Lower bounds from spin-reflection positivity for a 15-site piece of the square lattice in the attractive Hubbard model

The sites, with one orbital each, lie on a square grid:

 1   2       3   4
 5   6   7   8   9
        10  11  12  13
                14  15

The 19 nearest-neighbour bonds are 1–2, 3–4, 5–6–7–8–9, 10–11–12–13, 14–15, 1–5, 2–6, 3–8, 4–9, 7–10, 8–11, 9–12, 12–14 and 13–15. The Hamiltonian is H = −Σ tᵢⱼhᵢⱼ + U Σ nᵢ↑nᵢ↓, where hᵢⱼ = Σσ (c†ᵢσ cⱼσ + h.c.) hops along a bond. The hopping tᵢⱼ is −0.2 on the diagonals 1–6, 2–5, 2–7, 3–7, 3–9, 4–8, 6–10, 7–11, 8–10, 8–12, 9–11, 9–13, 11–14, 12–15 and 13–14, and 1 on the other bonds, with U = −8.

E(N) is the lowest energy of this finite lattice model with N electrons. We certify E(6) and its even neighbours.

Bounds are rounded outwards (lower ones down, upper ones up), unless marked ≈. Differences and percentages come from the printed numbers, and errors marked < are rounded up.

Every multiplet of 6 electrons has a state with three of each spin. Its amplitudes form a 455×455 matrix W, indexed by the up and down occupations a and b. H acts as L(W) = TW + WT + D∘W, where T is the one-body operator for three spinless fermions, ∘ multiplies entries and D(a, b) = −8a·b. So D is minus a Gram matrix.

Replacing a Hermitian W by |W| can't raise that term and changes no other, so some lowest state has W₀ ⪰ 0 (Lieb). If W ≻ 0 and L(W) ⪰ eW, then E(6) tr(W₀W) = tr(W₀L(W)) ≥ e tr(W₀W). This matrix form of Barta's bound needs only 455×455 factorizations for 207,025 amplitudes. The one-electron levels are −2.418, −1.955, −1.740, −1.435, −0.907, −0.631, −0.264, −0.210, −0.195, 0.027, 0.592, 1.411, 2.006, 2.440 and 3.279. W = 1 has L(W) = 2T − 24, so the lowest three give e ≈ 2×(−6.113) − 24 = −36.226. The best determinant found gives −26.58531 and a converged Lanczos vector −27.36043. Errors below are measured from the latter, as shares of the correlation energy between the two, 0.77512.

The matrix exp(−βT) is a number-projected BCS state, and multiplying its entries by exp(−gD), a Gutzwiller factor, keeps it positive. With tr W² = 1 and δ = 10⁻⁷ added to the diagonal, the largest e and the Rayleigh quotient bracket E(6) (a dash is below −100):

β | g = 0 | g = 0.05 | g = 0.1 | g = 0.2 | g = 0.3
0.1 | [−32.1, −26.0] | [−33.3, −25.4] | [−34.2, −25.0] | [−35.3, −24.5] | [−35.8, −24.2]
0.2 | [−29.2, −26.81] | [−30.9, −26.39] | [−32.4, −25.8] | [−34.4, −24.9] | [−35.4, −24.4]
0.3 | [−44, −26.78] | [−29.1, −26.84] | [−30.9, −26.37] | [−33.5, −25.2] | [−34.9, −24.6]
0.5 | [–, −25.6] | [−35.5, −26.90] | [−28.7, −26.93] | [−32.0, −25.8] | [−34.1, −24.9]
1 | [–, −22.3] | [−53, −25.3] | [−32.6, −26.79] | [−30.0, −26.47] | [−32.6, −25.3]
2 | [–, −19.2] | [−64, −22.7] | [−41, −25.3] | [−32.0, −26.55] | [−32.1, −25.6]

The best lower bound here, at β = 0.5 and g = 0.1, errs by 173%, and the best upper bound, at the same point, by 56%. Lanczos vectors grown from W = 1 needn't be positive, so δ is tuned for their lower bounds.

steps | least eigenvalue of W | δ | E(6) ≥ | error | E(6) ≤ | error
4 | −0.002 | 0.03 | −29.35 | 257% | −26.931 | 55%
8 | −0.01 | 0.1 | −30.74 | 436% | −27.195 | 21%
12 | −0.008 | 0.03 | −31.79 | 571% | −27.291 | 9.0%
16 | −0.01 | 0.1 | −32.51 | 664% | −27.335 | 3.3%
24 | −0.002 | 0.01 | −31.41 | 522% | −27.3582 | 0.29%
32 | −5×10⁻⁵ | 0.001 | −29.73 | 306% | −27.36011 | 0.041%
48 | −10⁻⁷ | 10⁻⁴ | −28.34 | 126% | −27.36043 | <0.002%

After 158 Lanczos steps, W's eigenvalues begin 0.512, 0.274, 0.242, 0.203 and 0.180. With δ = 10⁻⁹ it proves −27.36046 ≤ E(6) ≤ −27.36043, in 2.9 s. Other sectors go the same way.

N | size of W | free electrons | E(N) ≥ | E(N) ≤ | E(N) − E(N − 2)
2 | 15 | −4.836 | −9.3141 | −9.3140 | –
4 | 105 | −8.746 | −18.4067 | −18.4066 | [−9.0927, −9.0925]
6 | 455 | −12.226 | −27.3605 | −27.3604 | [−8.9539, −8.9537]
8 | 1365 | −15.096 | −36.0983 | −36.0982 | [−8.7379, −8.7377]

So at N = 6 the next pair costs 0.2158 to 0.2162 more than the last, against 0.610 for free electrons.